Raising a lower bound with cutting planes, one fixed square at a time: 2 electrons in 3 orbitals of ScSe⁻ at 4.90 Å

ScSe⁻, with its nuclei 4.90 Å apart along z. We keep 2 electrons in 3 atom-centred combinations of RHF/def2-SVP orbitals, and freeze the other 54. They are 1 = sd(Sc→Se), 2 = p(Se→Sc), 3 = dxy(Sc).

Let a_p and b_p remove an up and a down electron from orbital p, and E_pq = a_p†a_q + b_p†b_q. Then H = Σ h_pq E_pq + ½ Σ (pq|rs) (E_pq E_rs − δ_qr E_ps) is defined by these rounded integrals, with h_pq = h_qp and (pq|rs) = (qp|rs) = (rs|pq). Any others are set to zero. That can drop small repulsion integrals, apart from their mean field, which we add to h. With that and the rounding, this H is only a model of the active space. Energies are in millihartree.
h11 = −293, h22 = −230, h33 = −268, h12 = −11
(11|11) = 416, (11|22) = 129, (11|33) = 427, (22|22) = 393, (22|33) = 116, (33|33) = 553
(12|12) = 3, (13|13) = 15
(11|12) = −8, (22|12) = −7, (33|12) = −11

E₀ is the lowest energy of this finite-basis H for 2 electrons with total spin 0. ⟨H⟩ is linear in the moments γ_pq = ⟨E_pq⟩ and Γ(pq|rs) = ⟨E_pq E_rs⟩ − δ_qr γ_ps, the spin-free one- and two-electron reduced density matrices (RDMs). As H is real, we can take the state to be real, with γ_pq = γ_qp and Γ(pq|rs) = Γ(rs|pq) = Γ(qp|sr). Minimizing ⟨H⟩ over all values of the moments that meet a chosen set of necessary conditions is a semidefinite program, and gives a lower bound (the variational 2-RDM method, or bootstrap).

Our operators are the excitations E_pq, the triplet excitations M_pq = √6 b_p†a_q, the singlet pairs S_pq = b_q a_p + b_p a_q, the triplet pairs T_pq = √6 a_q a_p, the hole pairs S† and T†, and c_p = √2 a_p and c†. The square roots only clear fractions. Averaging a state over all directions of its spin leaves γ and Γ unchanged, so we always do so, for trial states too. Then γ and Γ determine the averages of our operators' products. Normal ordering gives
⟨M_pq†M_rs⟩ = 3δ_pr γ_qs − Γ(qp|rs) − 2Γ(qs|rp)
⟨S_pq†S_rs⟩ = Γ(pr|qs) + Γ(ps|qr)
For holes, add 2δ_pq w_rs + 2δ_rs w_pq − δ_ps w_rq − δ_rq w_ps to each Γ(pq|rs), where w = δ − γ.

The N-representability conditions that we impose are:
- Sum rules, two for the number of electrons and one for the total spin: R = Σ γ_pp − 2, R_pq = Σ_r Γ(pq|rr) − γ_pq and V_pq = Σ_r Γ(pr|rq) − γ_pq are zero.
- Box bounds: 0 ≤ γ_pp ≤ 2, 0 ≤ Γ(pp|qq) ≤ 4, and any other γ is within ±1 and Γ within ±2.
- ⟨A†A⟩ ≥ 0 for each single operator A above.
- The square O†O has ⟨O†O⟩ ≥ 0 for every real combination O of the operators in a chosen basis, so that their moment matrix ⟨A†B⟩ is positive semidefinite. It has a block for each type of operator, and the constant 1 counts as type E. Complete blocks give the P (S, T), Q (S†, T†) and G (E, M) conditions. With only two electrons, P alone would already be exact.

This H is small enough to diagonalize, so we do that first. To make a trial state, we take the main kets of the exact lowest state, and optimize and round their amplitudes. This trial state, which we don't normalize, gives an upper bound. In its kets, pq creates the singlet pair a_p†b_q† + a_q†b_p†, and pp creates a_p†b_p†.
ψ = 50|12⟩ + 8|11⟩ + 5|22⟩
Its energy is U ≈ −396.093, and its correlation energy, counted from the determinant of its most occupied natural orbitals, is 104. The orbitals hold 1.01, 0.99 and 0.00 electrons. By the gap we mean U minus the lower bound, and by a gain or loss a rise or fall of the lower bound. We also solve with complete blocks beforehand, and use that bound and E₀ to judge our progress and decide when to stop.

We start with these operators in the basis:
Complete blocks: S†, T†
The bound is then −431.7.

Instead of enlarging the basis, we now add cutting planes: single conditions ⟨O†O⟩ ≥ 0, in which O has up to 3 terms with fixed coefficients. The most violated cut on a few operators is the lowest eigenvector of their moment matrix at the minimizer. We also try 1 − θ times that matrix plus θ times the trial state's, which favours an O that nearly annihilates ψ. The eigenvectors are scaled and rounded to integers.

If the square averages to −v at the minimizer and to s in ψ, then moving the minimizer a fraction v/(v + s) of the way to ψ satisfies the cut. So its gain has the ceiling gap × v/(v + s). At each step we search all the operators, in the basis or not, for small sets that give a violated cut, and shortlist up to ten by cheap estimates that use ψ. We make their cuts for θ = 0, 0.5, 0.8 and 0.95, and discard any that the minimizer satisfies. We try the rest by solving again, and keep the best. Those that we show or work through are picked afterwards: the winner, and a random sample that favours cuts from the same set. Choices are made before rounding, and ties or very near ties are broken arbitrarily. Gains, losses and computed bounds follow from the rounded gaps, so a very small gain or loss shows as zero. Moments, matrix entries, weights and other diagnostics are each rounded from unrounded values, so they can disagree in the last digits, or show as zero when small. Numbers are computed in floating point unless they are called proved. Proved bounds are rounded outwards, and the windows between them come from the printed numbers, as do percentages. By the minimizer we mean the optimal moments, taken near their analytic centre if they aren't unique.

The dual solution is a certificate: it writes ⟨H⟩ as the bound plus nonnegative terms, such as weighted squares. A term's slack is its value in ψ, so the slacks add up to the gap and show where the bound, or ψ, falls short. In a tight certificate, an operator's square can therefore have a large weight only if the operator nearly annihilates ψ. A certificate's split into squares isn't unique, so squares that we quote in different places can come from different splits.

Step 1. The gap is 35.6. We try 23 cuts, and show 7.
Slack in each block or other part of the certificate, leaving out any that rounds to zero: box bounds 0.7, single operators 0.8, S† 14.0, T† 20.1.
The minimizer has Γ(12|22) = 0.82 (0.10 in ψ; coefficient −14 in ⟨H⟩, counting every term with this moment). For A = S22 and B = S12,
⟨A†A⟩ = 2Γ(22|22) = 0
⟨A†B⟩ = 2Γ(12|22) = 1.64, ⟨B†B⟩ = Γ(11|22) + Γ(12|21) = 1.46
In ψ, these entries are 0.02; 0.20, 1.97.
θ | O | ⟨O†O⟩ | in ψ | ceiling | gain
0 | 2A − B | −5.1 | 1.3 | 28.4 | 17.8
0.8 | 4A − B | −12 | 0.7 | 34 | 20.3
0.95 | 7A − B | −22 | 0.2 | 35 | 21.5
0.5 | 2 E13 + E31 − E32 | −6.4 | 1.5 | 28.8 | 7.4
0.95 | 4 S11 + 4 S33 − S12 | −76 | 0.3 | 35 | 13.1
0.95 | S11 + S33 | −3.6 | 0.05 | 35 | 13.2
0 | 3 S33 − 2 S12 | −21 | 7.9 | 25.9 | 4.8
We keep the square of 7 S22 − S12. To see why S22 and S12 go together, note that S22|22⟩ = S12|12⟩. These kets have amplitudes 5 and 50 in ψ, so they cancel in S22 − 0.1 S12. Its square averages to 0 in ψ, against 0.020 for S22 alone.

Step 2. The gap is 14.09. We try 9 cuts, and show 4.
Terms with most slack, taking at most one from each block: the square of S11† + 0.67 S33† + … with weight 5.6 has 10.2.
The minimizer has Γ(13|32) = 0.67 (0.00 in ψ; coefficient 0 in ⟨H⟩) and Γ(12|33) = 0.67 (0.00 in ψ; coefficient −22 in ⟨H⟩). For A = M12, B = M21 and C = M33,
⟨A†A⟩ = 3γ22 − 2Γ(11|22) − Γ(12|21) = 0.93
⟨A†B⟩ = −3Γ(12|12) = −0.36, ⟨B†B⟩ = 3γ11 − 2Γ(11|22) − Γ(12|21) = 0.07
⟨A†C⟩ = −Γ(12|33) − 2Γ(13|32) = −2.00, ⟨B†C⟩ = −Γ(12|33) − 2Γ(13|32) = −2.00, ⟨C†C⟩ = 3γ33 − 3Γ(33|33) = 0.93
In ψ, these entries are 0.03; −0.05, 0.08; 0, 0, 0.
θ | O | ⟨O†O⟩ | in ψ | ceiling | gain
0 | A + B + C | −6.8 | 0.01 | 14.1 | 2.80
0.95 | M13 + M23 | −3.1 | 0 | 14.1 | 2.77
0 | M21 + M33 | −3.0 | 0.08 | 13.7 | 2.70
0 | S11 + S33 | −3.7 | 0.05 | 13.9 | 12.53
We keep the square of S11 + S33. Since S33 takes an electron from the nearly empty dxy(Sc), it nearly annihilates ψ, and its square averages to about 0 there.

Step 3. The gap is 1.563. We try 8 cuts, and show 4.
Terms with most slack: the square of S11† + 0.88 S22† + 0.56 S12† with weight 3.3 has 0.66; the square of S22 with weight 14 has 0.27.
The minimizer has Γ(12|33) = 0.32 (0.00 in ψ; coefficient −22 in ⟨H⟩) and Γ(13|32) = 0.32 (0.00 in ψ; coefficient 0 in ⟨H⟩). For A = M13 and B = M23,
⟨A†A⟩ = 3γ33 − 2Γ(11|33) − Γ(13|31) = 0.24
⟨A†B⟩ = −2Γ(12|33) − Γ(13|32) = −0.97, ⟨B†B⟩ = 3γ33 − 2Γ(22|33) − Γ(23|32) = 0
In ψ, these entries are 0; 0, 0.
θ | O | ⟨O†O⟩ | in ψ | ceiling | gain
0 | A + B | −1.7 | 0 | 1.56 | 0.743
0.8 | M12 + M21 + M33 | −3.7 | 0.01 | 1.56 | 0.737
0.5 | 11 S22 − S12 | −1.0 | 0.02 | 1.53 | 0.629
0.5 | S13 − S23 | −1.1 | 0 | 1.56 | 0.743
We keep the square of M13 + M23. Since M23 takes an electron from the nearly empty dxy(Sc), it nearly annihilates ψ, and its square averages to about 0 there.

Step 4. The gap is 0.820. We try 21 cuts, and show 5.
The minimizer has Γ(22|22) = 0 (0.010 in ψ). For A = S22 and B = S12,
⟨A†A⟩ = 2Γ(22|22) = 0
⟨A†B⟩ = 2Γ(12|22) = 0.140, ⟨B†B⟩ = Γ(11|22) + Γ(12|21) = 1.96
In ψ, these entries are 0.0197; 0.197, 1.97.
θ | O | ⟨O†O⟩ | in ψ | ceiling | gain
0 | 12A − B | −1.4 | 0.08 | 0.78 | 0.453
0.5 | 11A − B | −1.1 | 0.02 | 0.81 | 0.495
0.8 | 10A − B | −0.84 | 0 | 0.82 | 0.545
0 | 3 M12 + M21 | −0.065 | 0.058 | 0.43 | 0.026
0.95 | 24 S33 + S11 | −1.4 | 0.05 | 0.79 | 0.099
We keep the square of 10 S22 − S12.

Step 5. The gap is 0.275. We try 18 cuts, and show 8.
Terms with most slack: the square of S11 + S33 with weight 3.7 has 0.19; the square of S22 − 0.14 S12 with weight 13 has 0.05.
The minimizer has Γ(13|13) = −0.015 (0.000 in ψ; coefficient 15 in ⟨H⟩). For A = S33 and B = S11,
⟨A†A⟩ = 2Γ(33|33) = 0
⟨A†B⟩ = 2Γ(13|13) = −0.031, ⟨B†B⟩ = 2Γ(11|11) = 0.062
In ψ, these entries are 0; 0, 0.050.
θ | O | ⟨O†O⟩ | in ψ | ceiling | gain
0 | 2A + B | −0.062 | 0.050 | 0.152 | 0.113
0.5 | 3A + B | −0.12 | 0.050 | 0.194 | 0.149
0.8 | 7A + B | −0.37 | 0.050 | 0.242 | 0.189
0.95 | 24A + B | −1.4 | 0.05 | 0.266 | 0.102
0.95 | 8 M12 + 5 M21 | −0.026 | 0 | 0.275 | 0.002
0.8 | 8 S22 − 5 S11 | −0.048 | 0 | 0.275 | 0.007
0 | 8 S22 − S12 | −0.056 | 0.079 | 0.114 | 0.021
0.8 | 7 S22 + 7 S33 − S12 | −8.0 | 0.18 | 0.269 | 0.001
We keep the square of 7 S33 + S11.

Step 6. The gap is 0.086. We try 18 cuts, and show 8.
The minimizer has Γ(12|12) = 0.020 (0.016 in ψ; coefficient 3 in ⟨H⟩). For A = M12 and B = M21,
⟨A†A⟩ = 3γ22 − 2Γ(11|22) − Γ(12|21) = 0.04267
⟨A†B⟩ = −3Γ(12|12) = −0.059968, ⟨B†B⟩ = 3γ11 − 2Γ(11|22) − Γ(12|21) = 0.08289
In ψ, these entries are 0.029475; −0.0471605, 0.075457.
θ | O | ⟨O†O⟩ | in ψ | ceiling | gain
0 | 7A + 5B | −0.035 | 0.029 | 0.047 | 0.002
0.5 | 3A + 2B | −0.0040 | 0.0012 | 0.066 | 0.001
0.8 | 14A + 9B | −0.035 | 0.0047 | 0.076 | 0.000
0.5 | 9 M12 − M11 | −0.032 | 0.029 | 0.045 | 0.001
0.5 | 6 S11 + 6 S33 − S12 | −0.67 | 0.003 | 0.086 | 0.000
0.95 | 8 S22 − 5 S11 | −0.027 | 0 | 0.086 | 0.003
0.8 | 40 S33 + S11 | −0.26 | 0.050 | 0.072 | 0.003
0.5 | 9 S22 − S12 | −0.056 | 0.020 | 0.063 | 0.038
We keep the square of 9 S22 − S12.

With 6 cuts, the bound is −396.141 and the gap is 0.048. We stop here, because the gap meets our target of 0.079. We did try 13 more cuts, which would have gained up to 0.011, but we leave them out. These are the cuts' weights in the final certificate, and what each is now worth:
step | gain when added | weight now | loss if removed now
1 | 21.5 | 0 | 0.000
2 | 12.53 | 0 | 0.000
3 | 0.743 | 0.73 | 0.763
4 | 0.545 | 0.23 | 0.038
5 | 0.189 | 0.54 | 0.189
6 | 0.038 | 0.70 | 0.038
Putting the cuts' terms into the basis instead (6 more operators), so that the solver can choose the coefficients, leaves a gap of 0.025.

For comparison, we can always take the most violated cut that we find, with θ = 0. To offset the factors √6, we divide the violations in blocks M, T and T† by 3 before comparing them. That gives these cuts and gaps: 2 S33 + S11 − S12 → 25.15; 2 S22 − S12 → 12.25; S11 + S33 → 6.53; 4 S22 − S12 → 3.03; S13 − S23 → 2.617; 4 S22 + 4 S33 − S12 → 2.617. After as many cuts, the search above had 0.048.

Completing every block, which gives all of P, Q and G, would leave a gap of 0.022. Adding the T1 and T2 conditions as well, ⟨O†O + OO†⟩ ≥ 0 for every cubic O, would leave 0.022.

For a proof in whole numbers, we take the conditions that we chose, and leave out operators or split blocks wherever that loses little. We then search for whole numbers near their sum-of-squares certificate for 1000⟨H⟩, by lattice reduction and simulated annealing, having found nothing good enough for 20⟨H⟩, 40⟨H⟩, 100⟨H⟩ or 400⟨H⟩. Each Gram matrix Z below is given by its lower triangle. It is positive semidefinite, since in Gaussian elimination every pivot is positive, and so Σ Z_AB ⟨A†B⟩ ≥ 0.

S22†: 56000
S11†: 750 2483
S12†: 9500 423 1648
Pivots: 56000, 2473, 1.0

Single squares, with |O|² = O†O: 718|M13 + M23|² + 261|10 S22 − S12|² + 536|7 S33 + S11|² + 663|9 S22 − S12|²
Sum rules: −79458 R + 194248 R11 − 19128 R12 − 67820 R22 + 185256 R33 + 7714 V11 + 1436 V12 − 7286 V22 + 8004 V33
Subtract the averages of all these from 1000⟨H⟩. For example, these coefficients of 1000⟨H⟩ split as follows:
γ12: −22000 = −39692 (S†) + 17692 (sum rules)
Γ(11|12): −16000 = 1692 (S†) − 17692 (sum rules)
Γ(12|12): 3000 = 3000 (S†)
Γ(12|21): 3000 = 924 (single squares) + 1648 (S†) + 428 (sum rules)
Γ(12|22): −14000 = −34308 (single squares) + 38000 (S†) − 17692 (sum rules)
Γ(12|33): −22000 = −2872 (single squares) − 19128 (sum rules)
Γ(13|13): 15000 = 15008 (single squares) − 8 (remainder)
The remainder is −396144 + 410γ33 + 48932Γ(11|33) − 8Γ(13|13) + 30712Γ(33|33), which by the box bounds is at least −396160.
So E₀ ≥ −396160/1000. The computed bound was −396.141, so this shorter proof gives up 0.019.

With the trial state, we have proved −396.160 ≤ E₀ ≤ −396.092, a window of 0.068, or 0.065% of ψ's correlation energy. Our earlier diagonalization gave E₀ ≈ −396.115, so the lower bound is off by 0.045 and the upper by 0.023.